Spectral gap of a quantum graph with twelve vertices and 16 wires

The wires are CK, FG, FI of length 1; AE, CD, DE, DG, HI, HL of length 2; BC, BE, DF, FH, GI of length 3; AB, AJ of length 4. The Hamiltonian is −d²/dx², with ψ continuous and outgoing slopes that add up to zero at each vertex, so λ₁ = 0. Bound the gap λ₂. Does deleting a wire raise it or lower it?

Bounds are rounded outwards (lower ones down, upper ones up). Percentages and ratios come from the printed bounds.

Cutting AJ, CK or HL disconnects the graph, so rearrangement compares it only with an interval of the same length 38 (Nicaise): λ₂ ≥ π²/1444 ≥ 0.00683.

From above, take ψ linear on each wire, with A = 9, B = 6, C = 2, D = −1, E = 5, F = −7, G = −6, H = −10, I = −8, J = 12, K = 2, L = −11.

wire | ℓ | ∫ψ′² | ∫ψ | ∫ψ²
AB | 4 | 9/4 | 30 | 228
AE | 2 | 8 | 14 | 302/3
AJ | 4 | 9/4 | 42 | 444
BC | 3 | 16/3 | 12 | 52
BE | 3 | 1/3 | 33/2 | 91
CD | 2 | 9/2 | 1 | 2
CK | 1 | 0 | 2 | 4
DE | 2 | 18 | 4 | 14
DF | 3 | 12 | −12 | 57
DG | 2 | 25/2 | −7 | 86/3
FG | 1 | 1 | −13/2 | 127/3
FH | 3 | 3 | −51/2 | 219
FI | 1 | 1 | −15/2 | 169/3
GI | 3 | 4/3 | −21 | 148
HI | 2 | 2 | −18 | 488/3
HL | 2 | 1/2 | −21 | 662/3
all | 38 | 74 | 3 | 5611/3

With its mean removed, λ₂ ≤ 74/(5611/3 − 3²/38) = 8436/213191 ≤ 0.03958.

On all such functions, ∫ψ′² − 0.039∫ψ² has the diagonal (0.87, 0.7867, 1.755, 1.716, 1.242, 2.563, 1.755, 1.242, 1.755, 0.198, 0.987, 0.474) and the off-diagonals −1.0065 for ℓ = 1, −0.513 for ℓ = 2, −0.3528 for ℓ = 3 and −0.276 for ℓ = 4. Of its pivots 0.870, 0.699, 1.58, 1.55, 0.286, 2.42, 0.836, 1.15, −0.164, 0.503, 0.625, 0.0063, one is negative, so these functions' gap exceeds 0.039. The rest of a general ψ vanishes at the vertices, adds its energy without a cross term, and costs at least π²/16. By Cauchy–Schwarz, 1/λ₂ ≤ 1/0.039 + 16/π², so λ₂ ≥ 0.03668. Dividing the wires into equal elements, the same two arguments give:

length | nodes | lower | upper | width/upper | time
1 | 34 | 0.03815 | 0.03831 | 0.42% | 2 ms
1/2 | 72 | 0.038175 | 0.038213 | 0.099% | 4 ms
1/4 | 148 | 0.0381806 | 0.0381899 | 0.024% | 10 ms
1/8 | 300 | 0.0381818 | 0.0381842 | 0.0063% | 70 ms

On a wire of length ℓ, a solution of energy k² is fixed by its end values, which allows an exact count. The number of levels below k² is Σ⌊kℓ/π⌋ plus the number of negative Gaussian pivots of the vertex matrix with diagonal Σ cot kℓ and off-diagonals −1/sin kℓ.

Here every kℓ is below π, so only the pivots count.

k | pivots, A to L | count
0.1954 | 4.44, 3.57, 8.07, 7.93, 1.44, 12.4, 4.26, 5.90, −0.887, 2.55, 3.13, 9.6×10⁻⁵ | 1
0.19541 | 4.44, 3.57, 8.07, 7.93, 1.44, 12.4, 4.26, 5.90, −0.887, 2.54, 3.13, −0.00025 | 2

The count alone gives 0.0381811 ≤ λ₂ ≤ 0.0381851, and its lower bound is 5.6 times the first one. The elements' best lower and upper bounds are sharper, so in all 0.0381818 ≤ λ₂ ≤ 0.0381842.

Deleting a wire removes both a connection and some length. The same count is repeated for each wire that lies on a loop.

deleted | trial ψ at its vertices | new λ₂ ≥ | new λ₂ ≤ | change of midpoint
DE | −1, 5 | 0.017751 | 0.017752 | −54%
DF | −1, −7 | 0.030073 | 0.030074 | −21%
DG | −1, −6 | 0.026099 | 0.026100 | −32%
AE | 9, 5 | 0.026592 | 0.026593 | −30%
BC | 6, 2 | 0.031173 | 0.031174 | −18%
AB | 9, 6 | 0.041084 | 0.041085 | +7.6%
CD | 2, −1 | 0.026845 | 0.026846 | −30%
FH | −7, −10 | 0.041345 | 0.041346 | +8.3%
GI | −6, −8 | 0.040532 | 0.040533 | +6.2%
HI | −10, −8 | 0.039845 | 0.039847 | +4.4%
BE | 6, 5 | 0.039457 | 0.039458 | +3.3%
FG | −7, −6 | 0.037195 | 0.037196 | −2.6%
FI | −7, −8 | 0.037614 | 0.037615 | −1.5%

Among these, the largest rise is 8.3%, for FH, and the largest fall is 54%, for DE.